C₃¹⁷⁺ as an isosceles triangle with an apex of 150°: a lower bound from the local energy of a combination of Slater functions

An electron moves around these fixed nuclei, with positions (x, y, z) in bohr:
  1: charge 6 at (−0.121, 0, 0)
  2: charge 6 at (0.06, 0.676, 0)
  3: charge 6 at (0.06, −0.676, 0)
E is the ground-state energy. In atomic units, without the constant repulsion between the nuclei, H = −∇²/2 + V, where V is the sum over the nuclei of −(charge)/(distance from the nucleus). Write Δ for ∇².
A variational calculation with many Gaussians gives E ≈ −35.683 (computed). The task is to prove a lower bound without a basis set.

Terms that are alike share a coefficient, and are written as sums:
  Σ is over all the nuclei
  Σ_A is over nucleus 1
  Σ_B is over nuclei 2 and 3
  Σ_K is over the pairs (1, 2) and (1, 3), 0.70 apart
  Σ_L is over the pair (2, 3), 1.4 apart
  Σ_T is over the triple (1, 2, 3)
Inside a sum, a, b and d are the electron's distances from the first, second and third nucleus. So |∇a| = 1 and Δa = 2/a, and c = ∇a·∇b is the cosine of the angle between the directions to the two nuclei. Also r² = x² + y² + z².

For a positive function P, which may have cusps but no kink across a surface, the local energy of φ = P is
  W = Hφ/φ = V − ΔP/(2P).
For any state ψ, integration by parts gives ⟨ψ|H − W|ψ⟩ = ∫|∇ψ − ψ∇φ/φ|²/2 ≥ 0, so E ≥ inf W (Barta's inequality). If P is a linear combination of fixed functions, W ≥ a given bound is one linear constraint on the coefficients for each point, so the best bound comes from linear programs, and needs no integrals. Only a few constraints are active. Adding a multiple of f to P changes W at the rate ((V − W)f − Δf/2)/P. The sum of these rates, weighted by the active constraints' Lagrange multipliers, is the rate at which the best bound starts to change, so it gives the coefficient's sign. The exception is an f that outgrows P far away, as a negative coefficient would then make P negative. Limits are for ε → 0⁺. Where W diverges, the constraint is that its leading coefficient is not negative, and the rates are those of that coefficient. The rates use the printed coefficients. Multipliers and optimized values are only computed. The multipliers add up to 1, apart from those where W diverges, and negligible ones are left out. “Proved” means that P > 0 and W ≥ the bound were verified for all configurations by interval arithmetic on boxes, with 1/r as a coordinate far away, and with each pole bounded through its coefficient. Proved bounds are rounded down, and the gaps and their percentages come from the bounds and E as printed.

Far away, W tends to −k²/2 if P falls off as exp(−kr), so the bound can only approach E if k ≤ √(−2E) ≈ 8.45. Start with equal orbitals on all the nuclei, P = Σ(exp(−8.1a)). At a nucleus, W has a pole with coefficient 8.1/P minus the charge. For one nucleus of each kind:
  nucleus 1: P ≈ 1.007, coefficient 2.044
  nucleus 2: P ≈ 1.003, coefficient 2.076
No pole is negative, and E ≥ −50 is proved, which leaves a gap of 14 to the computed E. W is lowest at (−0.01, 0.33, 0), 0.35 from nuclei 1 and 2, which is constraint (1).

Each new term comes from a scan of simple ones, with exponents and constants sized from the variational calculation. Every candidate in turn is added, with all the coefficients roughly optimized, and is set aside if that fails or makes them very large. One of the rest is picked by how close its bound comes to the computed E, with a penalty for a long formula. The other candidates shown are sampled afterwards, favouring those that gain, but leaving out any that beat it or nearly tie. Pairs of the candidates shown are tried too, though some may be skipped. A pair is kept only if it looks clearly better than those tried that include the term picked and have no tiny coefficient. The search also tries dropping a term that it added earlier. These tries are reported only when they are adopted.

Round 1. About 70 candidates are tried for a term βf, including these:
  f = y² exp(−15√(0.05 + r²)), Δf = (2 + 225r²y²/(0.05 + r²) + 15r²y²/((0.05 + r²)√(0.05 + r²)) − 105y²/√(0.05 + r²)) exp(−15√(0.05 + r²)).
  f = Σ_K(exp(−8.1a − 4.05b)), Δf = Σ_K((−16.2/a − 8.1/b + 16.4025(5 + 4c)) exp(−8.1a − 4.05b)).
  f = x² exp(−15√(0.05 + r²)), Δf = (2 + 225r²x²/(0.05 + r²) + 15r²x²/((0.05 + r²)√(0.05 + r²)) − 105x²/√(0.05 + r²)) exp(−15√(0.05 + r²)).
  f = Σ_T((a + b + d) exp(−2.7a − 2.7b − 2.7d)). It outgrows P far away, so β ≥ 0.
  f = Σ_L((a + b) exp(−4.05a − 4.05b)), Δf = Σ_L((2/a − 8.1(a + b)/a + 2/b − 8.1(a + b)/b − 16.2(1 + c) + 32.805(1 + c)(a + b)) exp(−4.05a − 4.05b)). It outgrows P far away, so β ≥ 0.
  f = Σ_K((b² − a²) exp(−15b)), Δf = Σ_K((30a²/b − 90b − 225a² + 60ac + 225b²) exp(−15b)).
  f = Σ_L(b² exp(−8.1a) + a² exp(−8.1b)), Δf = Σ_L((6 − 16.2b²/a + 65.61b² − 32.4bc) exp(−8.1a) + (6 − 16.2a²/b + 65.61a² − 32.4ac) exp(−8.1b)). It outgrows P far away, so β ≥ 0.
With all the coefficients optimized again:
  f | rate at (1) | best β | bound
  y² exp(−15√(0.05 + r²)) | 0.099 | 25 | −48.4
  Σ_K(exp(−8.1a − 4.05b)) | 4.1 | 1.1 | −47.6
  x² exp(−15√(0.05 + r²)) | −0.021 | −7.2 | −49.8
  Σ_T((a + b + d) exp(−2.7a − 2.7b − 2.7d)) | 3.2 | 8.3 | −39.2
  Σ_L((a + b) exp(−4.05a − 4.05b)) | 1.0 | 24 | −41.9
  Σ_K((b² − a²) exp(−15b)) | 0.89 | 0.47 | −49.6
  Σ_L(b² exp(−8.1a) + a² exp(−8.1b)) | −9.3 | no gain (meaning under about 1% of what is left to gain)
Keep Σ_T((a + b + d) exp(−2.7a − 2.7b − 2.7d)), so that P = Σ(exp(−8.1a)) + β Σ_T((a + b + d) exp(−2.7a − 2.7b − 2.7d)).
With β = 8, E ≥ −39.3 is proved, which leaves a gap of 3.6.
At the optimum, the active constraint is:
  (1) (−0.098, 0.154, 0), 0.16 from nucleus 1: multiplier 1

Round 2. About 70 candidates are tried for a term γf, including these:
  f = Σ_K((a + b) exp(−4.05a − 4.05b)), Δf = Σ_K((2/a − 8.1(a + b)/a + 2/b − 8.1(a + b)/b − 16.2(1 + c) + 32.805(1 + c)(a + b)) exp(−4.05a − 4.05b)).
  f = Σ_L(b exp(−8.1a) + a exp(−8.1b)), Δf = Σ_L((2/b − 16.2b/a + 65.61b − 16.2c) exp(−8.1a) + (2/a − 16.2a/b + 65.61a − 16.2c) exp(−8.1b)).
  f = Σ_B(exp(−8.1a)/(0.5 + a)), Δf = Σ_B((−16.2/(a(0.5 + a)) + 65.61/(0.5 + a) − 2/(a(0.5 + a)²) + 16.2/(0.5 + a)² + 2/(0.5 + a)³) exp(−8.1a)).
  f = Σ_K(exp(−8.1a)/(0.5 + b)), Δf = Σ_K((−16.2/(a(0.5 + b)) + 65.61/(0.5 + b) − 2/(b(0.5 + b)²) + 16.2c/(0.5 + b)² + 2/(0.5 + b)³) exp(−8.1a)).
  f = Σ_K(exp(−6.48a − 1.62b)), Δf = Σ_K((−12.96/a − 3.24/b + 2.6244(17 + 8c)) exp(−6.48a − 1.62b)).
  f = Σ_K(exp(−8.1b)/(0.5 + a)), Δf = Σ_K((−16.2/(b(0.5 + a)) + 65.61/(0.5 + a) − 2/(a(0.5 + a)²) + 16.2c/(0.5 + a)² + 2/(0.5 + a)³) exp(−8.1b)).
  f = Σ_K(exp(−4.05a − 4.05b)), Δf = Σ_K((−8.1/a − 8.1/b + 32.805(1 + c)) exp(−4.05a − 4.05b)).
With all the coefficients optimized again:
  f | rate at (1) | best γ | bound
  Σ_K((a + b) exp(−4.05a − 4.05b)) | −0.018 | no gain
  Σ_L(b exp(−8.1a) + a exp(−8.1b)) | −1.0 | −0.10 | −39.1
  Σ_B(exp(−8.1a)/(0.5 + a)) | −1.1 | −0.22 | −39.0
  Σ_K(exp(−8.1a)/(0.5 + b)) | 4.2 | 0.28 | −38.6
  Σ_K(exp(−6.48a − 1.62b)) | 3.6 | 0.73 | −38.5
  Σ_K(exp(−8.1b)/(0.5 + a)) | −0.74 | −0.10 | −39.2
  Σ_K(exp(−4.05a − 4.05b)) | 1.2 | 0.59 | −38.6
Keep Σ_K(exp(−6.48a − 1.62b)), so that P = Σ(exp(−8.1a)) + β Σ_T((a + b + d) exp(−2.7a − 2.7b − 2.7d)) + γ Σ_K(exp(−6.48a − 1.62b)).
With γ = 0.6 and β = 11, E ≥ −38.5 is proved, which leaves a gap of 2.8.
At the optimum, the active constraints are:
  (1) (−0.13, 0.54, 0), 0.23 from nucleus 2: multiplier 0.54
  (2) (−0.26, 0, 0), 0.14 from nucleus 1: multiplier 0.46

Round 3. About 70 candidates are tried for a term δf, including these:
  f = Σ_B(exp(−8.1a)/(0.5 + a)).
  f = Σ_B(a exp(−8.1a)), Δf = Σ_B((2/a − 32.4 + 65.61a) exp(−8.1a)).
  f = x² exp(−15√(0.05 + r²)).
  f = r² exp(−8.1√(0.2 + r²)), Δf = (6 + 65.61r⁴/(0.2 + r²) + 8.1r⁴/((0.2 + r²)√(0.2 + r²)) − 56.7r²/√(0.2 + r²)) exp(−8.1√(0.2 + r²)). It outgrows P far away, so δ ≥ 0.
  f = r² exp(−8.1√(0.05 + r²)), Δf = (6 + 65.61r⁴/(0.05 + r²) + 8.1r⁴/((0.05 + r²)√(0.05 + r²)) − 56.7r²/√(0.05 + r²)) exp(−8.1√(0.05 + r²)). It outgrows P far away, so δ ≥ 0.
  f = Σ_K((a² − b²) exp(−20a)), Δf = Σ_K((−120a + 40b²/a + 400a² − 400b² + 80bc) exp(−20a)).
  f = Σ_T(exp(−2.7a − 2.7b − 2.7d)).
With all the coefficients optimized again:
  f | rates at (1), (2) | weighted sum | best δ | bound
  Σ_B(exp(−8.1a)/(0.5 + a)) | −6.2, −0.26 | −3.5 | −0.22 | −38.06
  Σ_B(a exp(−8.1a)) | 1.9, −0.17 | 0.95 | 0.55 | −38.25
  x² exp(−15√(0.05 + r²)) | −0.00063, 0.023 | 0.010 | 17 | −38.38
  r² exp(−8.1√(0.2 + r²)) | 0.012, −0.030 | −0.0073 | no gain
  r² exp(−8.1√(0.05 + r²)) | 0.0035, −0.049 | −0.021 | no gain
  Σ_K((a² − b²) exp(−20a)) | 0.012, 6.1 | 2.8 | 0.052 | −38.34
  Σ_T(exp(−2.7a − 2.7b − 2.7d)) | 0.0781, −0.116 | −0.011 | no gain
Keep Σ_B(exp(−8.1a)/(0.5 + a)), so that P = Σ(exp(−8.1a)) + β Σ_T((a + b + d) exp(−2.7a − 2.7b − 2.7d)) + γ Σ_K(exp(−6.48a − 1.62b)) + δ Σ_B(exp(−8.1a)/(0.5 + a)).
With δ = −0.2, γ = 0.4 and β = 7, E ≥ −38.1 is proved, which leaves a gap of 2.4.
At the optimum, the active constraints are:
  (1) (−0.316, 0, 0), 0.20 from nucleus 1: multiplier 0.93
  (2) (−0.25, 0.15, 0), 0.20 from nucleus 1: multiplier 0.07
  (3) (0.06 + ε, 0.676, 0), on nucleus 2: the coefficient of 1/ε in W, multiplier 0.024

Round 4. So far k = 8.1. Try other values in P = Σ(exp(−ka)) + β Σ_T((a + b + d) exp(−ka/3 − kb/3 − kd/3)) + γ Σ_K(exp(−0.8ka − 0.2kb)) + δ Σ_B(exp(−ka)/(0.5 + a)), with k/3 rounded up to two digits, optimizing the coefficients for each:
  k = 6: −42.62
  k = 6.7: −39.18
  k = 7.3: set aside (meaning that the optimization failed, or made a coefficient far larger)
  k = 7.9: −37.72
  k = 8.1: −38.06
  k = 8.4: −38.61
Keep k = 7.9, so that P = Σ(exp(−7.9a)) + β Σ_T((a + b + d) exp(−2.7a − 2.7b − 2.7d)) + γ Σ_K(exp(−6.32a − 1.58b)) + δ Σ_B(exp(−7.9a)/(0.5 + a)).
With δ = −0.2, γ = 0.5 and β = 7.3, E ≥ −37.8 is proved, which leaves a gap of 2.1.
At the optimum, the active constraints are:
  (1) (−0.31, 0, 0), 0.19 from nucleus 1: multiplier 0.85
  (2) (−0.08, 0.45, 0), 0.27 from nucleus 2: multiplier 0.1
  (3) (−0.23, 0.15, 0), 0.19 from nucleus 1: multiplier 0.05
  (4) (0.06 + ε, 0.676, 0), on nucleus 2: the coefficient of 1/ε in W, multiplier 0.098

Round 5. About 70 candidates are tried for a term ηf, including these:
  f = Σ_A(exp(−15a)), Δf = Σ_A((225 − 30/a) exp(−15a)).
  f = exp(−15√(0.2 + r²)), Δf = (225r²/(0.2 + r²) + 15r²/((0.2 + r²)√(0.2 + r²)) − 45/√(0.2 + r²)) exp(−15√(0.2 + r²)).
  f = Σ_T(exp(−2.7a − 2.7b − 2.7d)).
  f = Σ_K((a² − b²) exp(−15a)), Δf = Σ_K((−90a + 30b²/a + 225a² − 225b² + 60bc) exp(−15a)).
  f = Σ_B(exp(−7.9a)/(0.2 + a)), Δf = Σ_B((−15.8/(a(0.2 + a)) + 62.41/(0.2 + a) − 2/(a(0.2 + a)²) + 15.8/(0.2 + a)² + 2/(0.2 + a)³) exp(−7.9a)).
  f = Σ_L(exp(−3.95a − 3.95b)/(a + b)), Δf = Σ_L((−7.9/(a(a + b)) − 7.9/(b(a + b)) + 31.205(1 + c)/(a + b) − 2/(a(a + b)²) − 2/(b(a + b)²) + 15.8(1 + c)/(a + b)² + 4(1 + c)/(a + b)³) exp(−3.95a − 3.95b)).
With all the coefficients optimized again:
  f | rates at (1), (2), (3), (4) | weighted sum | best η | bound
  Σ_A(exp(−15a)) | −5.8, −0.40, −5.6, −0.00025 | −5.3 | −0.097 | −37.25
  exp(−15√(0.2 + r²)) | −0.0060, −0.0093, −0.0027, −0.000046 | −0.0062 | −11 | −37.67
  Σ_T(exp(−2.7a − 2.7b − 2.7d)) | −0.049, 0.27, 0.015, −0.020 | −0.016 | −2.9 | −37.68
  Σ_K((a² − b²) exp(−15a)) | 5.0, 0.39, 5.1, 0.00021 | 4.5 | 0.10 | −37.31
  Σ_B(exp(−7.9a)/(0.2 + a)) | −0.41, −21, −0.97, 51 | 2.5 | 0.074 | −37.65
  Σ_L(exp(−3.95a − 3.95b)/(a + b)) | −0.026, 0.16, −0.025, −0.0074 | −0.0081 | no gain
Keep Σ_A(exp(−15a)), so that P = Σ(exp(−7.9a)) + β Σ_T((a + b + d) exp(−2.7a − 2.7b − 2.7d)) + γ Σ_K(exp(−6.32a − 1.58b)) + δ Σ_B(exp(−7.9a)/(0.5 + a)) + η Σ_A(exp(−15a)).
With η = −0.097, δ = −0.205, γ = 0.4 and β = 8.2, E ≥ −37.3 is proved, which leaves a gap of 1.6.
At the optimum, the active constraints are:
  (1) (−0.26, 0.08, 0), 0.16 from nucleus 1: multiplier 0.52
  (2) (−0.08, 0.47, 0), 0.25 from nucleus 2: multiplier 0.48
  (3) (ε − 0.121, 0, 0), on nucleus 1: the coefficient of 1/ε in W, multiplier 0.52
  (4) (0.06 + ε, 0.676, 0), on nucleus 2: the coefficient of 1/ε in W, multiplier 0.38

Round 6. About 60 candidates are tried for a term ζf, including these:
  f = Σ_L(exp(−7.9a − 3.95b) + exp(−3.95a − 7.9b)), Δf = Σ_L((−15.8/a − 7.9/b + 15.6025(5 + 4c)) exp(−7.9a − 3.95b) + (−7.9/a − 15.8/b + 15.6025(5 + 4c)) exp(−3.95a − 7.9b)).
  f = Σ_K((a − b) exp(−7.9a)), Δf = Σ_K((2/a − 15.8(a − b)/a − 2/b + 15.8(c − 1) + 62.41(a − b)) exp(−7.9a)).
  f = Σ_K(exp(−7.9b)/(0.2 + a)), Δf = Σ_K((−15.8/(b(0.2 + a)) + 62.41/(0.2 + a) − 2/(a(0.2 + a)²) + 15.8c/(0.2 + a)² + 2/(0.2 + a)³) exp(−7.9b)).
  f = Σ_L(b² exp(−7.9a) + a² exp(−7.9b)), Δf = Σ_L((6 − 15.8b²/a + 62.41b² − 31.6bc) exp(−7.9a) + (6 − 15.8a²/b + 62.41a² − 31.6ac) exp(−7.9b)). It outgrows P far away, so ζ ≥ 0.
  f = Σ_K(exp(−1.58a − 6.32b)), Δf = Σ_K((−3.16/a − 12.64/b + 2.4964(17 + 8c)) exp(−1.58a − 6.32b)).
  f = Σ_B(exp(−20a)), Δf = Σ_B((400 − 40/a) exp(−20a)).
With all the coefficients optimized again:
  f | rates at (1), (2), (3), (4) | weighted sum | best ζ | bound
  Σ_L(exp(−7.9a − 3.95b) + exp(−3.95a − 7.9b)) | −0.011, 0.091, −0.0021, 0.014 | 0.042 | 6.9 | −37.14
  Σ_K((a − b) exp(−7.9a)) | −1.1, 2.5, −3.2, 0.0043 | −1.0 | −0.084 | −37.19
  Σ_K(exp(−7.9b)/(0.2 + a)) | −1.0, 6.0, −0.028, 3.2 | 3.6 | 0.092 | −37.12
  Σ_L(b² exp(−7.9a) + a² exp(−7.9b)) | −0.40, −13, −0.016, 5.2 | −4.5 | no gain
  Σ_K(exp(−1.58a − 6.32b)) | −0.61, 4.7, −0.074, 0.16 | 2.0 | 0.15 | −37.10
  Σ_B(exp(−20a)) | −0.00050, −3.6, −0.0000070, 21 | 6.3 | 0.066 | −36.99
Keep Σ_B(exp(−20a)), so that P = Σ(exp(−7.9a)) + β Σ_T((a + b + d) exp(−2.7a − 2.7b − 2.7d)) + γ Σ_K(exp(−6.32a − 1.58b)) + δ Σ_B(exp(−7.9a)/(0.5 + a)) + η Σ_A(exp(−15a)) + ζ Σ_B(exp(−20a)).
With ζ = 0.07, η = −0.115, δ = −0.306, γ = 0.43 and β = 7.1, E ≥ −37.01 is proved, which leaves a gap of 1.3.

In all, P = Σ(exp(−7.9a)) + 7.1 Σ_T((a + b + d) exp(−2.7a − 2.7b − 2.7d)) + 0.43 Σ_K(exp(−6.32a − 1.58b)) − 0.306 Σ_B(exp(−7.9a)/(0.5 + a)) − 0.115 Σ_A(exp(−15a)) + 0.07 Σ_B(exp(−20a))
gives E ≥ −37.01. The gap is 3.7% of the binding energy, −E.